Onsager's bound for 19 ions in an anisotropic harmonic trap

19 classical point ions move in three dimensions, each of charge q = 1. A pair at distance r has the energy qq′/r, and the trap gives each particle (x² + 9y² + 16z²)/2. Enclose the lowest energy E₀.

Bounds are rounded outwards (lower ones down, upper ones up), and the balanced spring constants down. Gaps come from the printed bounds.

Onsager's idea is to smear each charge over a ball of radius a. By Newton's theorem that can only lower the repulsions, and it adds the self-energy 3q²/(5a). The result is a charged fluid, whose energy is convex in its density, so it can't lie below the fluid's equilibrium.

The fluid. A uniform ellipsoid with charge Q = 19 cancels the trap if its semi-axes have the product 3Q/26 = 57/26 and its depolarizing factors are 1/26, 9/26 and 8/13. The semi-axes X, Y, Z = 4.487, 0.9242, 0.5287 balance spring constants of 0.9999, 8.9992, 15.9990, just below the true ones, which keeps the bound valid. Its energy is 0.9Q² R_F(X², Y², Z²) = 324.9 × 0.566508 ≈ 184.058, with Carlson's elliptic integral.

Smearing also raises a particle's trap energy by (13/5)qa². The two costs are least at a³ = (3/26)q, when the ball has the fluid's density, and then total 0.9q²/a. So a = 0.4868, and with the unrounded a each particle costs 1.84867. Subtracting 35.125 gives E₀ ≥ 148.93.

The best of 300 numerical descents gives 148.93 ≤ E₀ ≤ 150.07. Smearing adds 0.9006 to each of its second moments Σqx², which the table compares with the fluid's.
axis | fluid's edge | farthest particle | fluid's moment | crystal's | smeared crystal's
x | 4.49 | 3.65 | 76.51 | 76.68 | 77.58
y | 0.92 | 0.51 | 3.246 | 2.390 | 3.291
z | 0.53 | 0.27 | 1.062 | 0.1155 | 1.016

Overlapping balls account for 16.2% of the gap (uncertified, from unrounded values): 32 pairs within 0.97, the closest at 0.71. The rest is the smeared crystal's energy above the fluid's. Relative to the correlation energy, 33.99, by which the crystal undercuts the 184.058 of the fluid, the gap is 3.4%. Other shapes, each at its best size, do no better:
smearing | lower bound | gap
hollow spheres | 147.17 | 8.5%
Gaussian clouds | 147.74 | 6.9%

By the virial theorem the trap holds a third of E₀, so in any ground state its energy is between 49.64 and 50.03.